The order of the low levels of two electrons on charges 3/2, 3/2, 3/2, 3/2 and 1/2 (centred tetrahedron, R = 1.5 bohr)

Two electrons move in the continuum around fixed point charges: X(2), X(3), X(4) and X(5) form a regular tetrahedron, at a distance R from X(1) at its centre, where R = 1.5. In atomic units Ĥ = h₁ + h₂ + 1/r₁₂, with h = −∇²/2 − (3/2)/r_X(1) − (3/2)/r_X(2) − (3/2)/r_X(3) − (3/2)/r_X(4) − (1/2)/r_X(5). Energies omit the Coulomb energy among the centres, (3/4)/1.5 + 3·(9/4)/1.5 + 3·(3/4)/2.4495 + 3·(9/4)/2.4495 ≈ 8.674. The point group is C3v, with X(1) at (0, 0, 0.23), X(2) at (0.71, 1.22, −0.27) and X(5) at (0, 0, 1.73) and the others placed by symmetry. Levels are numbered 1¹A₁, 2¹A₁, … in each sector. How much of their order can be proved?

Bounds are rounded outwards (lower ones down, upper ones up). Gaps come from the printed numbers.

The states of h below −1.08 are counted by the eigenvalues above 1 of its Birman–Schwinger kernel. Expanding that in 1425 Sturmians, with a bound on the rest, shows that eigenvalue number 27 is at most 0.966, so there are only 26: 9×a₁ + 8×e + a₂. Gaussian orbitals |i⟩ approximate those, and 2×e + a₁ more allow for correlation. Bounds on their residuals prove h ≥ Σ eᵢ|i⟩⟨i| − 1.08(1 − P), where P projects on all 31. These are the main ones used below, with their radius about the centre of charge, their mean inverse distance from each kind of centre (which shows where they sit) and their e:

orbital | √⟨r²⟩ | ⟨1/r_X(1)⟩ | ⟨1/r_X(2)⟩ | ⟨1/r_X(5)⟩ | e
1a₁ | 1.04 | 1.53 | 0.72 | 0.58 | −4.491
1e | 1.58 | 0.72 | 0.85 | 0.44 | −3.410
2a₁ | 1.61 | 0.99 | 0.69 | 0.61 | −2.971
3a₁ | 1.89 | 0.83 | 0.57 | 0.63 | −2.513
2e | 2.0 | 0.60 | 0.58 | 0.44 | −2.164
4a₁ | 2.2 | 0.54 | 0.49 | 0.62 | −2.006
3e | 2.3 | 0.53 | 0.48 | 0.47 | −1.897

Without repulsion a configuration has its bare energy, the sum of its e. A state with an electron outside P is only known to lie above −4.491 − 1.08 = −5.571, a ceiling on every bound from these orbitals. Bazley's projection restores part of the repulsion: by Cauchy–Schwarz, 1/r₁₂ is at least the operator that is (Q r₁₂ Q)⁻¹ on a set Q of configurations and 0 elsewhere, so that replacement lowers every level. Here Q holds all 961 products, and the true Ĥ in the same space gives upper bounds (28 s). Each gap is relative to the level's distance below the one-electron ion at −4.490.

level | leading configuration (uncertified) | its bare energy | lower | upper | gap
1¹A₁ | (1a₁)² 95% | −4.491 − 4.491 = −8.982 | −8.144 | −8.086 | 1.6%
1³E | 1a₁ 1e 99% | −4.491 − 3.410 = −7.901 | −7.361 | −7.339 | 0.77%
1¹E | 1a₁ 1e 95% | −4.491 − 3.410 = −7.901 | −7.205 | −7.148 | 2.1%
1³A₁ | 1a₁ 2a₁ 99% | −4.491 − 2.971 = −7.462 | −6.907 | −6.877 | 1.3%
2¹A₁ | 1a₁ 2a₁ 88% | −4.491 − 2.971 = −7.462 | −6.756 | −6.677 | 3.6%
2³A₁ | 1a₁ 3a₁ 98% | −4.491 − 2.513 = −7.004 | −6.489 | −6.458 | 1.6%
3¹A₁ | 1a₁ 3a₁ 84% | −4.491 − 2.513 = −7.004 | −6.403 | −6.313 | 4.9%
1³A₂ | (1e)² 99% | −3.410 − 3.410 = −6.820 | −6.367 | −6.349 | 0.97%
2¹E | (1e)² 71% | −3.410 − 3.410 = −6.820 | −6.286 | −6.251 | 2.0%
2³E | 1a₁ 2e 97% | −4.491 − 2.164 = −6.655 | −6.158 | −6.135 | 1.4%
4¹A₁ | 1a₁ 4a₁ 49% | −4.491 − 2.006 = −6.497 | −6.108 | −6.064 | 2.8%
3¹E | 1a₁ 2e 72% | −4.491 − 2.164 = −6.655 | −6.107 | −6.069 | 2.4%
3³A₁ | 1a₁ 4a₁ 97% | −4.491 − 2.006 = −6.497 | −6.043 | −6.020 | 1.5%
5¹A₁ | 1a₁ 4a₁ 45% | −4.491 − 2.006 = −6.497 | −6.002 | −5.930 | 5.0%
4¹E | 1a₁ 3e 86% | −4.491 − 1.897 = −6.388 | −5.939 | −5.917 | 1.5%
3³E | 1a₁ 3e 94% | −4.491 − 1.897 = −6.388 | −5.937 | −5.919 | 1.3%
4³E | 1e 2a₁ 95% | −3.410 − 2.971 = −6.381 | −5.901 | −5.877 | 1.7%

The same calculation puts every other level at −5.793 or above, so exactly 5·1 + 4·2 + 4·3 + 4·6 = 49 states lie lower, counting each level's spin and spatial degeneracy. The proved order is 1¹A₁ < 1³E < 1¹E < 1³A₁ < 2¹A₁ < 2³A₁ < {3¹A₁, 1³A₂} < 2¹E < 2³E < {4¹A₁, 3¹E} < 3³A₁ < {5¹A₁, 4¹E, 3³E} < 4³E, with overlapping enclosures in braces.

Separate Temple–Lehmann bounds with correlated Gaussians narrow 1¹A₁ to [−8.0951978, −8.0951287], 1³E to [−7.341870, −7.341672], 1¹E to [−7.159713, −7.159328], 1³A₁ to [−6.8835, −6.8820], 2³A₁ to [−6.4667, −6.4642] and 3³A₁ to [−6.0325, −6.0252].

Where one configuration makes up at least half of both a triplet and a singlet of the same symmetry, the best of these enclosures test Hund's rule. The means are those of the pure configuration in each spin:

configuration | levels | ⟨r₁₂⟩ | ⟨1/r₁₂⟩ | singlet − triplet | lower level
1a₁ 1e | 1³E, 1¹E | 1.98, 1.56 | 0.575, 0.824 | [0.181959, 0.182542] | triplet
1a₁ 2a₁ | 1³A₁, 2¹A₁ | 1.91, 1.63 | 0.598, 0.866 | [0.1260, 0.2065] | triplet
1a₁ 3a₁ | 2³A₁, 3¹A₁ | 2.05, 1.89 | 0.564, 0.754 | [0.0612, 0.1537] | triplet
1a₁ 2e | 2³E, 3¹E | 2.14, 2.08 | 0.542, 0.615 | [0.028, 0.089] | triplet
1a₁ 3e | 3³E, 4¹E | 2.35, 2.33 | 0.492, 0.527 | [−0.020, 0.020] | undecided